Raising a lower bound one operator at a time: one C–C σ bond and one C–O σ bond of 1,2-dioxetane

1,2-dioxetane (C₂H₄O₂, SMILES C1COO1, with its heavy atoms numbered from the left). Bond lengths in Å: C1–C2 1.52; C1–O4 1.44. We keep 4 electrons in 4 atom-centred combinations of RHF/6-31G* orbitals, and freeze the other 28. They are 1 = sp(C1→O4), 2 = sp(O4→C1), 3 = sp(C1→C2), 4 = sp(C2→C1).

Let a_p and b_p remove an up and a down electron from orbital p, and E_pq = a_p†a_q + b_p†b_q. Then H = Σ h_pq E_pq + ½ Σ (pq|rs) (E_pq E_rs − δ_qr E_ps) is defined by these rounded integrals, with h_pq = h_qp and (pq|rs) = (qp|rs) = (rs|pq). Any others are set to zero. That can drop small repulsion integrals, apart from their mean field, which we add to h. With that and the rounding, this H is only a model of the active space. Energies are in millihartree.
h11 = −1953, h22 = −2192, h33 = −1952, h44 = −1667, h12 = −504, h13 = −162, h14 = −93, h23 = −98, h24 = −26, h34 = −471
(11|11) = 754, (11|22) = 524, (11|33) = 632, (11|44) = 374, (22|22) = 1046, (22|33) = 390, (22|44) = 296, (33|33) = 803, (33|44) = 497, (44|44) = 805
(12|12) = 17, (13|13) = 61, (14|14) = 3, (23|23) = 2, (34|34) = 16
(11|12) = 31, (11|13) = 39, (11|14) = 9, (11|23) = 4, (11|34) = −3, (22|12) = 19, (22|13) = 44, (22|14) = 8, (22|23) = −13, (22|24) = 3, (22|34) = 2, (33|12) = 3, (33|13) = 29, (33|14) = 4, (33|23) = 5, (33|34) = 25, (44|12) = 5, (44|13) = 28, (44|14) = −12, (44|23) = 3, (44|34) = 25
(12|13) = 10, (12|23) = 2, (13|14) = −2, (13|23) = −3, (13|34) = 5

E₀ is the lowest energy of this finite-basis H for N↑ = 2 up and N↓ = 2 down electrons. Write u_p = a_p†a_p and d_p = b_p†b_p for the occupations. ⟨H⟩ is linear in the moments, the expectation values of normal-ordered products, which make up the reduced density matrices (RDMs). As H is real, we can take the state to be real, so that a product and its adjoint have the same moment. We also average every state over exchanging up and down, so that ⟨d1⟩ = ⟨u1⟩ and so on. Minimizing ⟨H⟩ over all values of the moments that meet a chosen set of necessary conditions is a semidefinite program, and gives a lower bound (the variational 2-RDM method, or bootstrap).

The N-representability conditions that we impose are:
- Sum rules: ⟨(N↑ − 2)X⟩ = ⟨(N↓ − 2)X⟩ = 0, where X is 1, a_p†a_q or b_p†b_q.
- Box bounds: a product of occupations has a moment between 0 and 1, and any other moment is within ±0.5.
- ⟨A†A⟩ ≥ 0 for each single operator A that is a product of one or two creators or annihilators.
- The square O†O has ⟨O†O⟩ ≥ 0 for every real combination O of the operators in a chosen basis, so that their moment matrix ⟨A†B⟩ is positive semidefinite. It has a block for each way of changing N↑ and N↓, up to exchanging them: a†a (with b†b and 1), a†b, aa, ba, a†a†, a†b†, a and a†. Complete blocks give the P (pair), Q (hole pair) and G (particle–hole) conditions.

This H is small enough to diagonalize, so we do that first. To make a trial state, we take the main kets of the exact lowest state, and optimize and round their amplitudes. This trial state, which we don't normalize, gives an upper bound. In its kets, pq creates the singlet pair a_p†b_q† + a_q†b_p†, and pp creates a_p†b_p†.
ψ = 200|22 34⟩ + 176|22 33⟩ + 174|12 34⟩ + 161|22 44⟩ + 147|12 44⟩ + 141|12 33⟩ + 99|11 34⟩ + 91|11 44⟩ + 77|11 33⟩ − 10|24 33⟩ − 6|11 22⟩ − 6|11 23⟩ − 6|11 24⟩ + 6|13 24⟩ − 6|14 33⟩ + 4|23 44⟩ + 3|13 44⟩
Its energy is U ≈ −6629.748, and its correlation energy, counted from the determinant of its most occupied natural orbitals, is 31. The orbitals hold 0.72, 1.28, 1.00 and 1.00 electrons. By the gap we mean U minus the lower bound, and by a gain or loss a rise or fall of the lower bound. We also solve with complete blocks beforehand, and use that bound and E₀ to judge our progress and decide when to stop.

We start from 53 operators, and add 4 by a quick search that, after each solve, takes the candidate with the highest estimated gain per operator. That gives this basis:
Complete blocks: a, a†
Block a†a: all but a1†a3, a1†a4, a2†a3, a2†a4, a4†a2, b1†b3, b1†b4, b2†b3, b2†b4, b3†b1, b3†b2, b4†b1 and b4†b2
Block a†b: all but a1†b4, a2†b3, a2†b4, a3†b1, a3†b2, a4†b1 and a4†b2
Block aa: a2a1, a4a3
Block ba: b1a1, b2a1, b1a2, b2a2, b3a3, b4a3, b3a4, b4a4
Block a†a†: a1†a2†, a3†a4†
Block a†b†: a1†b1†, a1†b2†, a2†b1†, a2†b2†, a3†b3†, a3†b4†, a4†b3†, a4†b4†
The bound is then −6645.47.

At each step we look for single operators or small groups that would rule out the current minimizer, and shortlist them, mainly by cheap estimates that use ψ. We try each candidate by solving again, and keep the one that raises the bound most per operator. Those that we show or work through are picked afterwards: the winner, and a sample that favours large gains and violations. Choices are made before rounding, and ties or very near ties are broken arbitrarily. Gains, losses and computed bounds follow from the rounded gaps, so a very small gain or loss shows as zero. Moments, matrix entries, weights and other diagnostics are each rounded from unrounded values, so they can disagree in the last digits, or show as zero when small. Numbers are computed in floating point unless they are called proved. Proved bounds are rounded outwards, and the windows between them come from the printed numbers, as do percentages. By the minimizer we mean the optimal moments, taken near their analytic centre if they aren't unique.

The dual solution is a certificate: it writes ⟨H⟩ as the bound plus nonnegative terms, such as weighted squares. A term's slack is its value in ψ, so the slacks add up to the gap and show where the bound, or ψ, falls short. In a tight certificate, an operator's square can therefore have a large weight only if the operator nearly annihilates ψ. A certificate's split into squares isn't unique, so squares that we quote in different places can come from different splits.

Step 1. The gap is 15.72. We try 49 candidates.
Slack in each block or other part of the certificate, leaving out any that rounds to zero: box bounds 5.9, a†a 5.0, a†b 2.1, ba 0.6, a†b† 0.8, a† 1.3.
Terms with most slack, taking at most one from each block: 12(0.5 + ⟨d2a2†a4⟩) has 5.9; the square of u4 + 0.78 u3 − 0.5 d4 − 0.47 d3 + … with weight 411 has 2.8.
The off-diagonal moments that lower the minimizer's energy most, relative to ψ, are ⟨a1†a3⟩ = 0.032 (0.013 in ψ; coefficient −648 in ⟨H⟩, counting every term with this moment), ⟨a2†a3⟩ = 0.029 (0.008 in ψ; coefficient −392 in ⟨H⟩) and ⟨d2a2†a4⟩ = −0.5 (−0.01 in ψ; coefficient 12 in ⟨H⟩).
As a check, we then solve for each operator not yet in block a†a, with these gains: a1†a3 → 1.21; a1†a4 → 1.36; a2†a3 → 2.75; a2†a4 → 5.31; a4†a2 → 6.37; b1†b3 → 1.20; b1†b4 → 1.56; b2†b3 → 3.12; b2†b4 → 5.10; b3†b1 → 1.23; b3†b2 → 1.28; b4†b1 → 0.78; b4†b2 → 4.91.
And for each not yet in block a†b: a1†b4 → 0.25; a2†b3 → 0.20; a2†b4 → 5.81; a3†b1 → 0.84; a3†b2 → 1.34; a4†b1 → 1.22; a4†b2 → 6.13.
And for each not yet in block aa: a3a1 → 0.20; a4a1 → 0.46; a3a2 → 0.00; a4a2 → 0.79.
And for each not yet in block ba: b3a1 → 0.95; b4a1 → 0.52; b3a2 → 0.99; b4a2 → 6.13; b1a3 → 0.95; b2a3 → 0.99; b1a4 → 0.52; b2a4 → 6.13.
And for each not yet in block a†a†: a1†a3† → 0.79; a1†a4† → 0.00; a2†a3† → 0.46; a2†a4† → 0.20.
And for each not yet in block a†b†: a1†b3† → 0.03; a1†b4† → 0.78; a2†b3† → 0.44; a2†b4† → 5.89; a3†b1† → 0.03; a3†b2† → 0.44; a4†b1† → 0.78; a4†b2† → 5.89.
The best of these is also the best of our candidates. We keep a4†a2, which moves an electron from sp(O4→C1) to sp(C2→C1). The operator a4†a2 + a3†a2 puts an electron into the bonding combination of sp(C2→C1) and sp(C1→C2), φ4 + φ3 (where φ_p is orbital p), which already holds 0.99 up electrons. So its square averages to only 0.011 in ψ, against 0.32 for a4†a2 alone. The new certificate has a4†a2 in the square of a4†a2 + 0.85 u2 + 0.68 a3†a2 + 0.52 a1†a2 + …, with weight 68.

Step 2. The gap is 9.35. We try 49 candidates.
Terms with most slack: the square of u4 + 0.78 u3 − 0.53 d4 − 0.5 d3 + … with weight 336 has 3.5; the square of a2†b2 − 0.67 a2†b1 + 0.54 a1†b2 − 0.23 a3†b3 + … with weight 319 has 1.8.
As a check, we then solve for each operator not yet in block a†a, with these gains: a1†a3 → 1.38; a1†a4 → 2.26; a2†a3 → 3.12; a2†a4 → 1.72; b1†b3 → 1.37; b1†b4 → 2.22; b2†b3 → 3.57; b2†b4 → 1.91; b3†b1 → 1.55; b3†b2 → 1.89; b4†b1 → 1.14; b4†b2 → 1.67.
And for each not yet in block a†b: a1†b4 → 0.98; a2†b3 → 0.94; a2†b4 → 1.33; a3†b1 → 0.89; a3†b2 → 2.25; a4†b1 → 2.15; a4†b2 → 2.60.
And for each not yet in block aa: a3a1 → 0.12; a4a1 → 0.37; a3a2 → 0.39; a4a2 → 0.71.
And for each not yet in block ba: b3a1 → 0.95; b4a1 → 0.87; b3a2 → 1.39; b4a2 → 1.73; b1a3 → 0.95; b2a3 → 1.39; b1a4 → 0.87; b2a4 → 1.73.
And for each not yet in block a†a†: a1†a3† → 0.71; a1†a4† → 0.39; a2†a3† → 0.37; a2†a4† → 0.12.
And for each not yet in block a†b†: a1†b3† → 0.13; a1†b4† → 1.22; a2†b3† → 0.79; a2†b4† → 1.48; a3†b1† → 0.13; a3†b2† → 0.79; a4†b1† → 1.22; a4†b2† → 1.48.
The best of these is also the best of our candidates. We keep b2†b3, which moves an electron from sp(C1→C2) to sp(O4→C1).

If a square averages to −v at the minimizer, forcing it up to zero should raise the bound by about kv²/2, where k is its stiffness. A new operator often gains more than that, since it allows other squares too. One extra solve gives the stiffness of every square: 1/k = gᵀ(∇²Φ)⁻¹g, where g is the gradient of that average with respect to the independent moments, and Φ = −μ Σ log det is the interior-point solver's barrier, summed over the blocks and scalar inequalities, at the central path's point with μ = gap/200.

Step 3. The gap is 5.78. We try 48 candidates, and show 12.
Terms with most slack: the square of u3 + 0.97 u4 − 0.56 u2 − 0.76 + … with weight 638 has 1.4; the square of a3†b3 + 0.8 a4†b4 + 0.49 a2†b1 − 0.31 a3†b4 + … with weight 208 has 0.7.
(a) The minimizer has ⟨a1†b3†b2a2⟩ = −0.012 (0.005 in ψ; coefficient 8 in ⟨H⟩) and ⟨a1†b2†b1a3⟩ = −0.008 (0.004 in ψ; coefficient 40 in ⟨H⟩). For A = b2†b3, B = u1, C = b1†b3 and D = a1†a2,
⟨A†A⟩ = ⟨u3⟩ − ⟨u2u3⟩ = 0.181
⟨A†B⟩ = ⟨d1a2†a3⟩ = 0.004, ⟨B†B⟩ = ⟨u1⟩ = 0.363
⟨A†C⟩ = −⟨u3a1†a2⟩ = −0.234, ⟨B†C⟩ = ⟨d1a1†a3⟩ = 0.016, ⟨C†C⟩ = ⟨u3⟩ − ⟨u1u3⟩ = 0.316
⟨A†D⟩ = ⟨a1†b3†b2a2⟩ = −0.012, ⟨B†D⟩ = ⟨a1†a2⟩ = 0.469, ⟨C†D⟩ = ⟨a1†b2†b1a3⟩ = −0.008, ⟨D†D⟩ = ⟨u2⟩ − ⟨u1u2⟩ = 0.636
So O = A − 0.8B + 0.8C + 0.6D has ⟨O†O⟩ = −0.029, against 0.015 in ψ.
Adding b1†b3 would give the enlarged matrix the lowest eigenvalue −0.018, whose eigenvector's square has stiffness 4300, which suggests a gain of 0.70. It gains 1.34.
(b) The minimizer has ⟨a2†b3†b4a4⟩ = −0.023 (−0.005 in ψ; coefficient 0 in ⟨H⟩) and ⟨d3a2†a4⟩ = −0.027 (−0.009 in ψ; coefficient 0 in ⟨H⟩). For A = a4†b4†, B = a3†b4† and C = a3†b2†,
⟨A†A⟩ = 1 − 2⟨u4⟩ + ⟨u4d4⟩ = 0.20350
⟨A†B⟩ = −⟨a3†a4⟩ + ⟨d4a3†a4⟩ = −0.24368, ⟨B†B⟩ = 1 − ⟨u3⟩ − ⟨u4⟩ + ⟨u3d4⟩ = 0.2948
⟨A†C⟩ = ⟨a2†b3†b4a4⟩ = −0.0229, ⟨B†C⟩ = −⟨a2†a4⟩ + ⟨d3a2†a4⟩ = −0.0010, ⟨C†C⟩ = 1 − ⟨u2⟩ − ⟨u3⟩ + ⟨u2d3⟩ = 0.198
So O = A + 0.83B + 0.1C has ⟨O†O⟩ = −0.00069, against 0.0025 in ψ.
Adding a3†b2† would give eigenvalue −0.0022 and stiffness 19000, so we expect 0.05. It gains 0.14.
Gains from other candidates: a2†a3 → 0.20; b2†b4 → 1.17; a1†b4 → 0.17; a2†b3 → 0.79; a2†b4 → 0.72; a4†b1 → 0.35; a4a2 → 0.23; b1a3 and b1a4 → 1.18; b2a4 → 0.11; a4†b1† → 0.52.
We keep b1†b3, which moves an electron from sp(C1→C2) to sp(C1→O4). The operator b1†b3 + 1.3 b2†b3 puts an electron into the bonding combination of sp(C1→O4) and sp(O4→C1), φ1 + 1.3φ2, which already holds 0.99 down electrons. So its square averages to only 0.012 in ψ, against 0.32 for b1†b3 alone. The new certificate has b1†b3 in the square of d2 − 0.72 b2†b3 − 0.65 d4 − 0.58 b1†b3 + …, with weight 169.

Step 4. The gap is 4.44. We try 46 candidates, and show 8.
(a) The minimizer has ⟨d3a1†a3⟩ = 0.0167 (0.008 in ψ; coefficient 116 in ⟨H⟩), ⟨u3d3⟩ = 0.2046 (0.2072 in ψ), ⟨d3a1†a4⟩ = −0.011 (−0.002 in ψ; coefficient 16 in ⟨H⟩), ⟨u1d3⟩ = 0.17, ⟨u3d4⟩ = 0.2932 and ⟨d3a3†a4⟩ = 0.2441. For O = b3a3 − 0.8 b4a3 − 0.16 b1a3,
⟨O†O⟩ = ⟨u3d3⟩ + 0.64⟨u3d4⟩ + 0.0256⟨u1d3⟩ − 1.6⟨d3a3†a4⟩ − 0.32⟨d3a1†a3⟩ + 0.256⟨d3a1†a4⟩ = 0.2046 + 0.1876 + 0.0044 − 0.3906 − 0.0053 − 0.0028 = −0.0021, against 0.0028 in ψ.
Adding b1a3 would give eigenvalue −0.0032 and stiffness 82000, so we expect 0.42. It gains 0.75.
(b) The minimizer has ⟨a1†b2†b4a3⟩ = 0.016 (0.003 in ψ; coefficient 0 in ⟨H⟩). For A = b2†b4, B = a3†a1, C = a4†a2 and D = b1†b3,
⟨A†A⟩ = ⟨u4⟩ − ⟨u2u4⟩ = 0.1811
⟨A†B⟩ = ⟨a1†b2†b4a3⟩ = 0.0163, ⟨B†B⟩ = ⟨u1⟩ − ⟨u1u3⟩ = 0.1821
⟨A†C⟩ = ⟨a2†b2†b4a4⟩ = −0.0098, ⟨B†C⟩ = −⟨a1†a4†a3a2⟩ = −0.2378, ⟨C†C⟩ = ⟨u2⟩ − ⟨u2u4⟩ = 0.3188
⟨A†D⟩ = −⟨a1†a4†a3a2⟩ = −0.2378, ⟨B†D⟩ = ⟨a1†b1†b3a3⟩ = −0.0146, ⟨C†D⟩ = ⟨a1†b2†b4a3⟩ = 0.0163, ⟨D†D⟩ = ⟨u3⟩ − ⟨u1u3⟩ = 0.3178
So O = A − 0.9B − 0.7C + 0.7D has ⟨O†O⟩ = −0.0052, against 0.013 in ψ.
Adding b2†b4 would give eigenvalue −0.010 and stiffness 540, so we expect 0.03. It gains 0.84.
Gains from other candidates: b1†b4 → 0.73; a2†b3 → 0.45; a2†b4 → 0.43; b3a1 → 0.75; b1a4 → 0.15; a1†b3† → 0.52.
We keep b2†b4, which moves an electron from sp(C2→C1) to sp(O4→C1). To see why b2†b4 and b1†b3 go together, note that b2†b4|12 34⟩ = −b1†b3|22 33⟩. These kets have amplitudes 174 and 176 in ψ, so they cancel in b2†b4 + 0.99 b1†b3. Its square averages to 0.028 in ψ, against 0.18 for b2†b4 alone. The new certificate has b2†b4 in the square of u3 + 0.9 d3 + 0.62 b1†b3 + 0.62 b2†b4 − 1.84 + …, with weight 151.

Step 5. The gap is 3.60. We try 46 candidates, and show 11.
Slack by part: a†a 2.48, a†b 0.73, ba 0.13, a†b† 0.26.
The minimizer has ⟨u4a1†a3⟩ = 0.0128 (0.008 in ψ; coefficient 112 in ⟨H⟩), ⟨u1u4⟩ = 0.18 and ⟨u3u4⟩ = 0.00041. For O = a4a3 − 0.07 a4a1,
⟨O†O⟩ = ⟨u3u4⟩ + 0.0049⟨u1u4⟩ − 0.14⟨u4a1†a3⟩ = 0.00041 + 0.00088 − 0.00179 = −0.00050, against 0.00026 in ψ.
Adding a4a1 would give eigenvalue −0.00058 and stiffness 360000, so we expect 0.06. It gains 0.22.
Other candidates:
add | lowest eigenvector of the enlarged matrix | eigenvalue −v | eigenvector's square in ψ | k | kv²/2 | gain
b1†b4 | 0.5 b1†b4 − 0.4 a3†a4 + 0.4 u3 − 0.3 u4 + … | −0.015 | 0.0024 | 2200 | 0.25 | 0.58
b3†b1 | 0.5 a3†a1 + 0.3 a4†a1 − 0.3 d3 + 0.1 b3†b1 + … | −0.0020 | 0.0013 | 360000 | 0.72 | 0.70
b3†b2 | 0.5 a3†a1 − 0.3 a3†a2 + 0.3 a4†a1 + 0.08 b3†b2 + … | −0.0021 | 0.0012 | 340000 | 0.75 | 0.73
a2†b3 | 0.5 a2†b3 + 0.5 a4†b4 − 0.5 a4†b3 + 0.4 a1†b3 + … | −0.0081 | 0.0019 | 9800 | 0.32 | 0.35
a2†b3, a3†b1, a4†b1 | 0.5 a4†b3 − 0.5 a4†b1 − 0.4 a4†b4 − 0.4 a3†b1 + … | −0.016 | 0.0016 | 3300 | 0.42 | 0.60
b4a1 | 0.7 b1a1 + 0.5 b3a3 − 0.3 b3a4 − 0.06 b4a1 + … | −0.00072 | 0.00080 | 280000 | 0.07 | 0.09
b1a3 | 0.6 b3a3 − 0.6 b4a3 + 0.4 b1a1 − 0.1 b1a3 + … | −0.0029 | 0.0015 | 96000 | 0.40 | 0.70
a1†a3† | 0.9 a1†a2† − 0.3 a3†a4† + 0.06 a1†a3† | −0.00071 | 0.00035 | 260000 | 0.07 | 0.28
a1†a4† | a1†a2† − 0.3 a3†a4† − 0.06 a1†a4† | −0.00054 | 0.00038 | 260000 | 0.04 | 0.15
a3†b2† | 0.6 a2†b1† − 0.4 a4†b4† + 0.4 a1†b1† − 0.07 a3†b2† + … | −0.0010 | 0.00055 | 700000 | 0.35 | 0.44
We keep b3†b2, which moves an electron from sp(O4→C1) to sp(C1→C2).

Step 6. The gap is 2.872. We try 45 candidates.
Terms with most slack: the square of u4 + 0.95 d3 + 0.9 d4 − 1.54 + … with weight 397 has 0.9; the square of a1†b1 + 0.87 a2†b1 − 0.69 a3†b3 − 0.61 a1†b2 + … with weight 207 has 0.24.
As a check, we then solve for each operator not yet in block a†a, with these gains: a1†a3 → 0.138; a1†a4 → 0.283; a2†a3 → 0.089; a2†a4 → 0.058; b1†b4 → 0.320; b3†b1 → 0.226; b4†b1 → 0.061; b4†b2 → 0.173.
And for each not yet in block a†b: a1†b4 → 0.039; a2†b3 → 0.168; a2†b4 → 0.161; a3†b1 → 0.051; a3†b2 → 0.131; a4†b1 → 0.172; a4†b2 → 0.129.
And for each not yet in block aa: a3a1 → 0.046; a4a1 → 0.140; a3a2 → 0.085; a4a2 → 0.171.
And for each not yet in block ba: b3a1 → 0.441; b4a1 → 0.059; b3a2 → 0.223; b4a2 → 0.248; b1a3 → 0.441; b2a3 → 0.223; b1a4 → 0.059; b2a4 → 0.248.
And for each not yet in block a†a†: a1†a3† → 0.171; a1†a4† → 0.085; a2†a3† → 0.140; a2†a4† → 0.046.
And for each not yet in block a†b†: a1†b3† → 0.242; a1†b4† → 0.144; a2†b3† → 0.284; a2†b4† → 0.038; a3†b1† → 0.242; a3†b2† → 0.284; a4†b1† → 0.144; a4†b2† → 0.038.
The best of these is also the best of our candidates. We keep b3a1, which takes a pair from sp(C1→O4) and sp(C1→C2). The new certificate has b3a1 in the square of b3a4 − 0.61 b3a3 − 0.45 b4a3 + 0.12 b2a2 + 0.07 b3a1 + …, with weight 306, and its cross terms with b3a1 supply 5.3 of the coefficient 8 of ⟨a1†b3†b2a2⟩ in ⟨H⟩.

Step 7. The gap is 2.431. We try 43 candidates, and show 8.
Off the diagonal, the energy is lowered most by ⟨a1†a3⟩ = 0.017 (0.013 in ψ; coefficient −648 in ⟨H⟩), ⟨a1†a4⟩ = 0.002 (−0.002 in ψ; coefficient −372 in ⟨H⟩), ⟨a1†b3†b1a3⟩ = −0.013 (−0.005 in ψ; coefficient 122 in ⟨H⟩) and ⟨a1†b1†b3a3⟩ = −0.009 (−0.003 in ψ; coefficient 122 in ⟨H⟩).
The minimizer has ⟨a1†b2†b1a2⟩ = 0.2710 (0.2692 in ψ; coefficient 34 in ⟨H⟩). For A = a1†b2†, B = a2†b1† and C = a3†b2†,
⟨A†A⟩ = 1 − ⟨u1⟩ − ⟨u2⟩ + ⟨u1d2⟩ = 0.27102
⟨A†B⟩ = ⟨a1†b2†b1a2⟩ = 0.27096, ⟨B†B⟩ = 1 − ⟨u1⟩ − ⟨u2⟩ + ⟨u1d2⟩ = 0.27102
⟨A†C⟩ = −⟨a1†a3⟩ + ⟨d2a1†a3⟩ = −0.0078, ⟨B†C⟩ = ⟨a1†b2†b3a2⟩ = 0.0014, ⟨C†C⟩ = 1 − ⟨u2⟩ − ⟨u3⟩ + ⟨u2d3⟩ = 0.19
So O = A − B + 0.05C has ⟨O†O⟩ = −0.00033, against 0.00070 in ψ.
Adding a3†b2† would give eigenvalue −0.00034 and stiffness 1300000, so we expect 0.075. It gains 0.085.
Other candidates:
add | eigenvector | −v | in ψ | k | kv²/2 | gain
b1†b4 | 0.5 a2†a1 − 0.4 b1†b4 + 0.3 b1†b3 − 0.2 b3†b4 + … | −0.0030 | 0.0010 | 4400 | 0.020 | 0.192
b4†b2 | 0.3 b1†b2 + 0.3 d2 + 0.3 a4†a2 + 0.3 b4†b2 + … | −0.00084 | 0.0019 | 260000 | 0.092 | 0.258
a1†b4 | 0.8 a2†b1 + 0.3 a1†b4 − 0.3 a1†b3 − 0.2 a2†b2 + … | −0.0019 | 0.0014 | 5300 | 0.010 | 0.095
a4†b2 | 0.6 a4†b3 + 0.6 a2†b2 + 0.4 a1†b1 − 0.05 a4†b2 + … | −0.00044 | 0.00035 | 43000 | 0.004 | 0.033
b1a3 | 0.7 b3a3 + 0.6 b1a1 − 0.3 b4a3 − 0.06 b1a3 + … | −0.00039 | 0.00042 | 680000 | 0.052 | 0.039
a2†a3†, a2†a4† | 0.9 a1†a2† − 0.3 a3†a4† − 0.2 a2†a3† − 0.2 a2†a4† | −0.00056 | 0.00020 | 470000 | 0.074 | 0.199
a2†b3† | 0.6 a1†b2† − 0.5 a2†b1† − 0.4 a2†b2† − 0.05 a2†b3† + … | −0.00034 | 0.00031 | 1300000 | 0.075 | 0.085
We keep b4†b2, which moves an electron from sp(O4→C1) to sp(C2→C1). The operator b4†b2 + b3†b2 puts an electron into the bonding combination of sp(C2→C1) and sp(C1→C2), φ4 + φ3, which already holds 0.99 down electrons. So its square averages to only 0.011 in ψ, against 0.32 for b4†b2 alone.

Step 8. The gap is 2.173. We try 43 candidates, and show 7.
Slack by part: a†a 1.53, a†b 0.32, aa 0.01, ba 0.17, a†a† 0.01, a†b† 0.13.
add | eigenvector | −v | in ψ | k | kv²/2 | gain
a1†a4 | 0.5 b2†b1 + 0.4 u1 − 0.3 u4 − 0.05 a1†a4 + … | −0.00061 | 0.0010 | 150000 | 0.028 | 0.150
b1†b4 | 0.4 a2†a1 − 0.4 b1†b4 − 0.3 u2 + 0.3 b1†b3 + … | −0.0025 | 0.00086 | 3300 | 0.010 | 0.121
a1†b4 | 0.8 a2†b1 − 0.3 a2†b2 + 0.3 a1†b4 − 0.3 a1†b3 + … | −0.0011 | 0.0010 | 6500 | 0.004 | 0.058
a4†b2 | 0.6 a4†b3 + 0.6 a2†b2 + 0.4 a1†b1 − 0.05 a4†b2 + … | −0.00063 | 0.00036 | 66000 | 0.013 | 0.037
a4a2 | a4a3 − 0.04 a4a2 − 0.04 a2a1 | −0.00036 | 0.00016 | 2100000 | 0.14 | 0.124
b2a3 | 0.7 b3a3 + 0.5 b1a1 − 0.4 b4a3 − 0.05 b2a3 + … | −0.00023 | 0.00045 | 580000 | 0.015 | 0.018
a1†a3† | a1†a2† + 0.04 a1†a3† − 0.04 a3†a4† | −0.00036 | 0.00016 | 2100000 | 0.14 | 0.124
We keep a1†a4, which moves an electron from sp(C2→C1) to sp(C1→O4).

Step 9. The gap is 2.023. We try 42 candidates, and show 6.
Terms with most slack: the square of u4 + 0.89 u3 + 0.82 d3 − 1.61 + … with weight 383 has 0.7; the square of a3†b3 + 0.74 a4†b3 − 0.72 a3†b4 + 0.46 a2†b1 + … with weight 258 has 0.15.
add | eigenvector | −v | in ψ | k | kv²/2 | gain
a2†a4 | 0.4 a2†a4 + 0.3 b2†b4 − 0.3 a3†a1 + 0.3 a1†a4 + … | −0.0010 | 0.0017 | 120000 | 0.060 | 0.287
b1†b4 | 0.4 b1†b4 + 0.3 b2†b4 − 0.3 b1†b3 − 0.3 b2†b3 + … | −0.0016 | 0.00061 | 50000 | 0.064 | 0.117
a4a2 | a4a3 + 0.08 a2a1 − 0.04 a4a2 | −0.00032 | 0.00014 | 2500000 | 0.13 | 0.116
a1†a3† | a1†a2† + 0.08 a3†a4† + 0.04 a1†a3† | −0.00032 | 0.00014 | 2500000 | 0.13 | 0.116
a1†b4† | 0.7 a1†b2† − 0.5 a2†b1† + 0.3 a1†b1† − 0.03 a1†b4† + … | −0.00022 | 0.00030 | 1200000 | 0.029 | 0.029
a2†b3† | 0.7 a1†b2† − 0.5 a2†b1† + 0.3 a1†b1† − 0.05 a2†b3† + … | −0.00032 | 0.00029 | 1500000 | 0.077 | 0.082
We keep a2†a4, which moves an electron from sp(C2→C1) to sp(O4→C1). The operator a2†a4 + 0.7 a1†a4 puts an electron into the bonding combination of sp(O4→C1) and sp(C1→O4), φ2 + 0.7φ1, which already holds 0.99 up electrons. So its square averages to only 0.0079 in ψ, against 0.18 for a2†a4 alone.

Step 10. The gap is 1.736. We try 40 candidates, and show 9.
Off the diagonal, the energy is lowered most by ⟨a1†a3⟩ = 0.0146 (0.0132 in ψ; coefficient −648 in ⟨H⟩), ⟨a1†b3†b1a3⟩ = −0.012 (−0.005 in ψ; coefficient 122 in ⟨H⟩), ⟨a1†b1†b3a3⟩ = −0.008 (−0.003 in ψ; coefficient 122 in ⟨H⟩) and ⟨a1†a4⟩ = −0.0018 (−0.0025 in ψ; coefficient −372 in ⟨H⟩).
add | eigenvector | −v | in ψ | k | kv²/2 | gain
a1†a3 | 0.5 b2†b4 + 0.4 b1†b3 + 0.4 a2†a4 + 0.4 a1†a3 + … | −0.0014 | 0.0031 | 140000 | 0.14 | 0.156
a1†a3, b3†b1 | 0.4 b2†b4 + 0.4 a2†a4 + 0.4 a1†a3 − 0.3 a4†a2 + … | −0.0024 | 0.0028 | 120000 | 0.35 | 0.310
b3†b1 | 0.5 a4†a2 − 0.4 b2†b4 + 0.4 b3†b1 + 0.4 a3†a1 + … | −0.0010 | 0.0030 | 210000 | 0.11 | 0.144
a4a2 | a4a3 + 0.1 a2a1 − 0.04 a4a2 | −0.00033 | 0.00013 | 3300000 | 0.18 | 0.132
b3a2 | 0.6 b3a4 − 0.5 b3a3 − 0.4 b4a3 + 0.1 b3a2 + … | −0.000088 | 0.00036 | 1900000 | 0.007 | 0.019
a1†a3† | a1†a2† + 0.1 a3†a4† + 0.04 a1†a3† | −0.00033 | 0.00013 | 3300000 | 0.18 | 0.132
a2†a4† | a1†a2† + 0.2 a3†a4† + 0.04 a2†a4† | −0.00023 | 0.00016 | 3000000 | 0.079 | 0.073
a3†b1† | 0.7 a2†b1† − 0.4 a1†b2† + 0.4 a1†b1† + 0.04 a3†b1† + … | −0.00035 | 0.00027 | 1300000 | 0.080 | 0.068
a4†b2† | 0.7 a2†b1† − 0.5 a1†b2† + 0.3 a1†b1† + 0.05 a4†b2† + … | −0.00024 | 0.00030 | 1300000 | 0.037 | 0.034
We keep a1†a3, which moves an electron from sp(C1→C2) to sp(C1→O4). The new certificate has a1†a3 in the square of d3 + 0.85 d4 + 0.29 b1†b3 + 0.22 a1†a3 − 0.47 + …, with weight 356, and its cross terms with a1†a3 supply 46 of the coefficient 122 of ⟨a1†b3†b1a3⟩ in ⟨H⟩.

Step 11. The gap is 1.580. We try 39 candidates, and show 10.
add | eigenvector | −v | in ψ | k | kv²/2 | gain
a2†a3 | 0.4 a2†a3 − 0.4 a2†a4 + 0.4 a1†a3 − 0.3 a1†a4 + … | −0.00067 | 0.00037 | 210000 | 0.047 | 0.061
b3†b1 | 0.4 b2†b4 + 0.4 a2†a4 − 0.4 b3†b1 − 0.3 a3†a1 + … | −0.00086 | 0.0024 | 400000 | 0.15 | 0.154
a3†b1 | 0.6 a4†b3 + 0.5 a2†b2 + 0.4 a2†b1 + 0.07 a3†b1 + … | −0.00054 | 0.00028 | 210000 | 0.031 | 0.041
a3a2 | a4a3 + 0.3 a2a1 − 0.03 a3a2 | −0.00022 | 0.00015 | 3300000 | 0.080 | 0.074
a4a2 | a4a3 + 0.2 a2a1 − 0.03 a4a2 | −0.00027 | 0.00013 | 3600000 | 0.13 | 0.114
b1a3 | 0.8 b3a3 + 0.5 b1a1 − 0.2 b4a3 − 0.05 b1a3 + … | −0.000087 | 0.00035 | 920000 | 0.003 | 0.003
b2a4 | 0.6 b4a3 − 0.5 b3a3 − 0.4 b3a4 + 0.05 b2a4 + … | −0.000066 | 0.00033 | 3300000 | 0.007 | 0.010
a1†a3† | a1†a2† + 0.2 a3†a4† + 0.03 a1†a3† | −0.00027 | 0.00013 | 3600000 | 0.13 | 0.114
a3†b1† | 0.8 a2†b1† − 0.4 a1†b2† + 0.4 a1†b1† + 0.04 a3†b1† + … | −0.00025 | 0.00026 | 1200000 | 0.038 | 0.034
a3†b2† | 0.7 a2†b1† − 0.5 a1†b2† + 0.3 a1†b1† − 0.05 a3†b2† + … | −0.00021 | 0.00028 | 1200000 | 0.026 | 0.024
We keep b3†b1, which moves an electron from sp(C1→O4) to sp(C1→C2).

Step 12. The gap is 1.426. We try 39 candidates, and show 13.
Terms with most slack: the square of d3 + 0.95 d4 − 0.9 d2 − 1.1 + … with weight 324 has 0.40; the square of b3a4 − 0.61 b3a3 − 0.53 b4a3 − 0.41 b1a1 + … with weight 344 has 0.14.
(a) The minimizer has ⟨u3u4⟩ = 0.00026 (0.00053 in ψ), ⟨u4a2†a3⟩ = 0.0126 (0.0111 in ψ; coefficient 12 in ⟨H⟩) and ⟨u2u4⟩ = 0.32. For O = a4a3 − 0.04 a4a2,
⟨O†O⟩ = ⟨u3u4⟩ + 0.0016⟨u2u4⟩ − 0.08⟨u4a2†a3⟩ = 0.00026 + 0.00051 − 0.00101 = −0.00024, against 0.00015 in ψ.
Adding a4a2 would give eigenvalue −0.00028 and stiffness 4100000, so we expect 0.16. It gains 0.144.
(b) The minimizer has ⟨a3†b4†b3a4⟩ = 0.293139 (0.2916 in ψ; coefficient 32 in ⟨H⟩), ⟨u2d4⟩ = 0.310, ⟨u3d3⟩ = 0.20567, ⟨u3d4⟩ = 0.293487, ⟨d4a2†a3⟩ = 0.0017, ⟨d3a3†a4⟩ = 0.24505, ⟨a2†b4†b3a3⟩ = 0.0067 and ⟨a2†b4†b3a4⟩ = −0.01086. For O = b3a4 − 0.57 b4a3 − 0.51 b3a3 + 0.05 b4a2,
⟨O†O⟩ = 1.3249⟨u3d4⟩ + 0.2601⟨u3d3⟩ + 0.0025⟨u2d4⟩ − 1.14⟨a3†b4†b3a4⟩ − 0.4386⟨d3a3†a4⟩ + 0.1⟨a2†b4†b3a4⟩ − 0.057⟨d4a2†a3⟩ − 0.051⟨a2†b4†b3a3⟩ = 0.443111 (diagonal) − 0.443182 (cross terms) = −0.000071, against 0.00035 in ψ.
Adding b4a2 would give eigenvalue −0.00024 and stiffness 2000000, so we expect 0.058. It gains 0.067.
Gains from other candidates: a2†a3 → 0.107; b1†b4 → 0.103; a4†b1 → 0.067; a3a2 → 0.092; b4a1 → 0.017; b4a1 and b1a3 → 0.088; b3a2 → 0.034; b2a4 → 0.059; a1†a3† → 0.144; a2†b4† → 0.021; a4†b1† → 0.010.
We keep a4a2, which takes a pair from sp(O4→C1) and sp(C2→C1).

With 12 operators added, the bound is −6631.030 and the gap is 1.282. We stop here, because little is left to gain in this way.

To judge what completing one block would gain, we can add up kv²/2 over the negative eigenvectors that it would have at the last minimizer:
block | lowest eigenvalue | Σ kv²/2 | gain
a†a | −0.0012 | 0.12 | 0.124
a†b | −0.0013 | 0.16 | 0.165
aa | −0.000081 | 0.023 | 0.039
ba | −0.0021 | 0.15 | 0.139
a†a† | −0.000081 | 0.023 | 0.039
a†b† | −0.0017 | 0.091 | 0.122
Completing every block, which gives all of P, Q and G, would leave a gap of 0.961. Adding the T1 and T2 conditions as well, ⟨O†O + OO†⟩ ≥ 0 for every cubic O, would leave 0.084.

The sum-of-squares certificate for the conditions that we chose, rounded to rational numbers and verified in exact arithmetic, proves E₀ ≥ −6631.031. These are some of its main squares:
weight | operator | slack
1095 | u4 + 0.65 u3 + 0.51 u2 − 1.23 + … | 0.29
896 | d2 − 0.66 b2†b1 + 0.34 u2 − 0.58 + … | 0.18
456 | u3 + 0.49 a4†a3 − 0.41 a3†a4 − 0.59 + … | 0.10
362 | a3†b3 + 0.64 a4†b3 − 0.54 a3†b4 + 0.08 a2†b1 + … | 0.10
216 | d4 + 0.46 d3 − 0.4 b4†b3 − 0.54 + … | 0.10
168 | b3a4 − 0.78 b1a1 − 0.69 b4a3 − 0.54 b3a3 + … | 0.10
The operator d2 − 1.3 b2†b1 takes an electron from the antibonding combination of sp(O4→C1) and sp(C1→O4), φ2 − 1.3φ1, which holds only 0.009 down electrons. So its square averages to only 0.022 in ψ, against 0.64 for d2 alone.

With the trial state, we have proved −6631.031 ≤ E₀ ≤ −6629.748, a window of 1.283, or 4.1% of ψ's correlation energy. Our earlier diagonalization gave E₀ ≈ −6629.832, so the lower bound is off by 1.199 and the upper by 0.084.